A ground-state bootstrap for a spin-½ chain with XXZ, ZXX, YZY and YY terms

Each site n ∈ ℤ has a spin ½, with Pauli matrices Xₙ, Yₙ, Zₙ, and

H = Σₙ [XₙXₙ₊₁Zₙ₊₂ + ZₙXₙ₊₁Xₙ₊₂ − YₙZₙ₊₁Yₙ₊₂ + YₙYₙ₊₁].

Without a trial state, bound ⟨ZₙXₙ₊₁Xₙ₊₂⟩ and the energy per site, e, in every translation-invariant ground state.

Bounds are rounded outwards (lower ones down, upper ones up). Widths and percentages come from the printed bounds.

A ground state is stationary and no local operator A can lower its energy, so ⟨[H, A]⟩ = 0 and ⟨A†[H, A]⟩ ≥ 0. Here

[H, Xₙ] = 2i(−Yₙ₋₁Zₙ − ZₙYₙ₊₁ + Xₙ₋₂Xₙ₋₁Yₙ + Yₙ₋₂Zₙ₋₁Zₙ − Yₙ₋₁YₙYₙ₊₁ + YₙXₙ₊₁Xₙ₊₂ + ZₙZₙ₊₁Yₙ₊₂),
[H, Yₙ] = 2i(−Xₙ₋₂Xₙ₋₁Xₙ + Zₙ₋₂Xₙ₋₁Zₙ + Xₙ₋₁ZₙZₙ₊₁ + Yₙ₋₁XₙYₙ₊₁ + Zₙ₋₁ZₙXₙ₊₁ − XₙXₙ₊₁Xₙ₊₂ + ZₙXₙ₊₁Zₙ₊₂),
[H, Zₙ] = 2i(Yₙ₋₁Xₙ + XₙYₙ₊₁ − Yₙ₋₂Zₙ₋₁Xₙ − Zₙ₋₂Xₙ₋₁Yₙ − Xₙ₋₁YₙZₙ₊₁ − Zₙ₋₁YₙXₙ₊₁ − XₙZₙ₊₁Yₙ₊₂ − YₙXₙ₊₁Zₙ₊₂).

A semidefinite program over locally translation-invariant density matrices on four spins gives only ⟨ZₙXₙ₊₁Xₙ₊₂⟩ ≤ 0.708. Each line adds one equation, or the real part of one inequality, rescaled and with its strings translated to the origin. It was picked for its gain and brevity, from up to 12 violated ones tried at that step. Its value at the previous optimum and the program's new bound follow. Any last steps that gained almost nothing are left out.
- A = X₁ + 3iZ₁Y₂: ⟨10Y₁Y₂ + 3Y₁Y₃ + 5X₁X₂Z₃ + 3X₁Z₂X₃ − 6Y₁Z₂Y₃ + 14Z₁X₂X₃ − 3Y₁Z₂Y₄⟩ ≤ −3 (was 10.08), and now ⟨ZₙXₙ₊₁Xₙ₊₂⟩ ≤ 0.405.
- A = Y₂ − 2Z₁Y₂: ⟨4X₁X₂ − 8Y₁Y₂ − 7X₁X₂Z₃ + 5Y₁Z₂Y₃ − 15Z₁X₂X₃ + 4Z₁X₂X₃Z₄ + 4Z₁Z₂X₃X₄⟩ ≥ 0 (was −0.67), and now ⟨ZₙXₙ₊₁Xₙ₊₂⟩ ≤ 0.401.

Starting afresh from e ≤ 2.193:
- A = 2Z₂ − iY₁X₂: ⟨5Y₁Y₂ + 2Y₁Y₃ + 5X₁X₂Z₃ + 2X₁Z₂X₃ − 5Y₁Z₂Y₃ + 6Z₁X₂X₃ − 4Z₁Z₂Z₃ − 2Y₁Z₃Y₄⟩ ≤ −2 (was 15.74), and now e ≤ 0.437.
- A = 2Y₁ − 2Y₂ − iZ₁X₂: ⟨8Z₁ + 2Y₁Y₂ + 25X₁X₂Z₃ − 16X₁Z₂X₃ − 8Y₁Y₂Z₃ − 11Y₁Z₂Y₃ + 27Z₁X₂X₃ − 4Z₁Y₂Y₃ + 16Z₁Z₂Z₃ + 4Z₁X₂X₄ + 4Z₁X₃X₄⟩ ≤ 0 (was 38.89), and now e ≤ 0.239.
- A = 2X₁Z₂ − Z₁X₂: ⟨10Y₁Y₂ − 8Y₁Y₃ + 13X₁X₂Z₃ − 15Y₁Z₂Y₃ + 7Z₁X₂X₃ + 8Z₁Z₂Z₃ + 4Y₁Z₂Y₄ + 4Y₁Z₃Y₄⟩ ≤ 0 (was 11.31), and now e ≤ 0.064.
The short conditions tried left ⟨ZₙXₙ₊₁Xₙ₊₂⟩ ≥ −0.708 almost or wholly unchanged.

The state may be averaged over complex conjugation and over the Pauli strings that commute with H, which settles many equations. With the remaining ones that fit the window (for single strings A within it), and the inequalities of all A on k adjacent spins, the bounds are as follows. Widths are those of e, relative to the estimate |e| ≈ 1.80317 from the trial state below.

spins | k | equations | ⟨ZₙXₙ₊₁Xₙ₊₂⟩ | e | width / |e| | time
3 | 1 | 0 | −1 to 0.829 | −3.098 to 0.001 | 172% | 0.06 s
4 | 2 | 2 | −0.708 to 0.352 | −2.119 to −0.308 | 100% | 0.1 s
5 | 3 | 10 | −0.569 to −0.015 | −1.951 to −0.878 | 60% | 0.7 s
6 | 3 | 44 | −0.534 to −0.047 | −1.946 to −0.908 | 58% | 7 s

A matrix-product state of bond dimension 32 has ⟨ZₙXₙ₊₁Xₙ₊₂⟩ = −0.4351 and proves e ≤ −1.80317. On six spins:

conditions | ⟨ZₙXₙ₊₁Xₙ₊₂⟩
equations only | −0.562 to 0.560
equations, k = 1 | −0.562 to 0.503
equations, k = 2 | −0.561 to 0.221
equations, k = 3 | −0.534 to −0.047
e ≤ −1.80317 only | −0.578 to −0.344
equations, k = 3, e ≤ −1.80317 | −0.534 to −0.398

The interval from commutators, of width 0.487, is 2.1 times wider than the one from the trial energy, of width 0.234. On six spins positivity alone gives e ≥ −1.946, and commutators add nothing to these digits. Without a trial state, the best bounds are −0.534 ≤ ⟨ZₙXₙ₊₁Xₙ₊₂⟩ ≤ −0.047 and −1.946 ≤ e ≤ −0.908. They come from the first table's row for six spins. The programs' certificates are not printed.